Effective mass along ∇x from the ground state's density, in a tetragonal lattice with space group P4₂/mbc

In the infinite continuum, H = −∇² + (∇²√ρ)/√ρ has ground state √ρ, where

ρ = 1 − 0.25 C₁ + 0.2 C₂
C₁ = cos 2x cos z − cos 2y cos z
C₂ = sin 2x sin y cos z + sin x sin 2y cos z

The coordinates are the phases of the reciprocal basis vectors, in which ∇² = ∂x² + ∂y² + 0.75∂z². For small k along ∇x the lowest band is φ|k|². Bound φ = m/m*, which is also a mean-field condensate's superfluid fraction at this density.

Bounds are rounded outwards (lower ones down, upper ones up). Percentages come from the printed numbers.

For periodic u, the state √ρ exp(iκ(x + u)) has energy κ²J, where J = ⟨ρ|∇(x + u)|²⟩ is a mean over the cell. The best u is exact to order κ², so φ = min J. Subdividing the cell proves 0.42 ≤ ρ ≤ 1.58, so φ ≥ 0.42. By Cauchy–Schwarz, any conserved current also gives a lower bound. A uniform one gives φ ≥ 1/⟨1/ρ⟩ ≥ 0.95, and straight streamlines (Leggett) the mean of each line's harmonic mean, φ ≥ 0.97. At fixed x, ρ averages to 1, so no u(x) improves on φ ≤ 1.

Any u has a residual r = ∇·ρ∇(x + u), and correcting it would lower J by exactly ⟨r (−∇·ρ∇)⁻¹ r⟩. Replacing ρ there by its extremes puts the minimum between J − R/0.42 and J − R/1.58, where R = ⟨r (−∇²)⁻¹ r⟩. These 35 waves are needed, with −∇²f = tf:

wave | t | mean square
f₁ = sin 2x cos z | 4.75 | 1/4
f₂ = cos 2x sin y cos z | 5.75 | 1/8
f₃ = cos x sin 2y cos z | 5.75 | 1/8
f₄ = sin y | 1 | 1/2
f₅ = sin x cos y | 2 | 1/4
f₆ = sin 2x | 4 | 1/2
f₇ = sin y cos 2z | 4 | 1/4
f₈ = cos 2x sin y | 5 | 1/4
f₉ = cos x sin 2y | 5 | 1/4
f₁₀ = sin x cos y cos 2z | 5 | 1/8
f₁₁ = sin 2x cos 2z | 7 | 1/4
f₁₂ = sin 2x cos 2y | 8 | 1/4
f₁₃ = cos 2x sin y cos 2z | 8 | 1/8
f₁₄ = cos x sin 2y cos 2z | 8 | 1/8
f₁₅ = sin 3x cos y | 10 | 1/4
f₁₆ = sin x cos 3y | 10 | 1/4
f₁₇ = sin 2x cos 2y cos 2z | 11 | 1/8
f₁₈ = cos 3x sin 2y | 13 | 1/4
f₁₉ = sin 3x cos y cos 2z | 13 | 1/8
f₂₀ = cos 2x sin 3y | 13 | 1/4
f₂₁ = sin x cos 3y cos 2z | 13 | 1/8
f₂₂ = sin 4x | 16 | 1/2
f₂₃ = cos 3x sin 2y cos 2z | 16 | 1/8
f₂₄ = cos 2x sin 3y cos 2z | 16 | 1/8
f₂₅ = cos 4x sin y | 17 | 1/4
f₂₆ = cos x sin 4y | 17 | 1/4
f₂₇ = sin 3x cos 3y | 18 | 1/4
f₂₈ = sin 4x cos 2z | 19 | 1/4
f₂₉ = sin 4x cos 2y | 20 | 1/4
f₃₀ = cos 4x sin y cos 2z | 20 | 1/8
f₃₁ = sin 2x cos 4y | 20 | 1/4
f₃₂ = cos x sin 4y cos 2z | 20 | 1/8
f₃₃ = sin 3x cos 3y cos 2z | 21 | 1/8
f₃₄ = sin 4x cos 2y cos 2z | 23 | 1/8
f₃₅ = sin 2x cos 4y cos 2z | 23 | 1/8

∇x·∇C₁ = −2 f₁ and ∇x·∇C₂ = 2 f₂ + f₃. So u = 0 has r = 0.5 f₁ + 0.4 f₂ + 0.2 f₃ and R = 0.5²×(1/4)/4.75 + 0.4²×(1/8)/5.75 + 0.2²×(1/8)/5.75 ≈ 0.01751, giving 0.958 ≤ φ ≤ 0.989, which gains nothing from below. Next vary u in f₁, f₂ and f₃.

−∇·(C₁∇f₁) = −2 f₁₂ − (11/4) f₁₇ + 2 f₂₂ + (19/8) f₂₈
−∇·(C₂∇f₁) = (3/8) f₇ + (1/2) f₉ + (7/8) f₁₄ − (3/2) f₁₈ − (15/8) f₂₃ − 2 f₂₅ − (19/8) f₃₀
−∇·(C₁∇f₂) = (1/4) f₄ + (5/8) f₇ + (3/4) f₈ + (9/8) f₁₃ − (7/4) f₂₀ − (17/8) f₂₄ + (9/4) f₂₅ + (21/8) f₃₀
−∇·(C₂∇f₂) = −(1/8) f₅ − (5/16) f₁₀ + (5/8) f₁₅ + (5/8) f₁₆ + (13/16) f₁₉ + (13/16) f₂₁ + f₂₂ − (9/8) f₂₇ + (19/16) f₂₈ − (5/4) f₂₉ − (21/16) f₃₃ − (23/16) f₃₄
−∇·(C₁∇f₃) = (3/4) f₉ + (9/8) f₁₄ + (7/4) f₁₈ + (17/8) f₂₃ − (9/4) f₂₆ − (21/8) f₃₂
−∇·(C₂∇f₃) = (1/8) f₅ + (1/4) f₆ + (5/16) f₁₀ + (7/16) f₁₁ + (5/8) f₁₅ − (5/8) f₁₆ + (13/16) f₁₉ − (13/16) f₂₁ − (9/8) f₂₇ − (5/4) f₃₁ − (21/16) f₃₃ − (23/16) f₃₅

With coefficients c₁, c₂ and c₃, J = 1 − 0.25 c₁ − 0.1 c₂ − 0.05 c₃ + 1.1875 c₁² + 0.71875 c₂² + 0.71875 c₃². Near its minimum, u = 0.11 f₁ + 0.07 f₂ + 0.03 f₃ has J ≈ 0.98254 and
r = −0.0225 f₁ − 0.0025 f₂ + 0.0275 f₃ + 0.004375 f₄ + 0.001 f₅ − 0.0015 f₆ + 0.0026875 f₇ + 0.013125 f₈ − 0.005375 f₉ + 0.0025 f₁₀ − 0.002625 f₁₁ − 0.055 f₁₂ + 0.0196875 f₁₃ − 0.0108125 f₁₄ − 0.0125 f₁₅ − 0.005 f₁₆ − 0.075625 f₁₇ + 0.046125 f₁₈ − 0.01625 f₁₉ − 0.030625 f₂₀ − 0.0065 f₂₁ + 0.041 f₂₂ + 0.0571875 f₂₃ − 0.0371875 f₂₄ + 0.083375 f₂₅ − 0.016875 f₂₆ + 0.0225 f₂₇ + 0.0486875 f₂₈ + 0.0175 f₂₉ + 0.0981875 f₃₀ + 0.0075 f₃₁ − 0.0196875 f₃₂ + 0.02625 f₃₃ + 0.020125 f₃₄ + 0.008625 f₃₅.
Then R ≈ 0.000605 (its largest parts being 17% from f₂₅, 16% from f₁₂ and 11% from f₁₇), so 0.9810 ≤ φ ≤ 0.9822. The best u has the symmetry of ∇x·∇ρ, and all such waves up to a cutoff give:

symmetrized waves in u | J ≤ | φ ≥ | φ ≤ | width/(1 − φ) | time
12 with t ≤ 5.75 | 0.98248 | 0.98124 | 0.98215 | 5.0% | 1 ms
27 with t ≤ 11 | 0.98232 | 0.98143 | 0.98208 | 3.6% | 0.9 ms
64 with t ≤ 20 | 0.981942 | 0.981858 | 0.981920 | 0.34% | 13 ms
142 with t ≤ 36 | 0.981910 | 0.981893 | 0.981906 | 0.072% | 17 ms
316 with t ≤ 61.75 | 0.98190161 | 0.98190095 | 0.98190143 | 0.0027% | 21 ms

So 1.01843216 ≤ m*/m ≤ 1.01843267. Second order in ρ − 1 gives 1 − 0.01751, which is provably too high, by about 3.3% of 1 − φ. Along ∇z, φ lies in [0.9936, 0.9937], so that direction is lighter.

Changing the modulation gives:

ρ | second order | certified φ
1 − 0.125 C₁ + 0.1 C₂ | 0.9956 | [0.9955, 0.9956]
1 + 0.2 C₂ | 0.9957 | [0.9956, 0.9957]
1 − 0.25 C₁ | 0.9868 | [0.9865, 0.9866]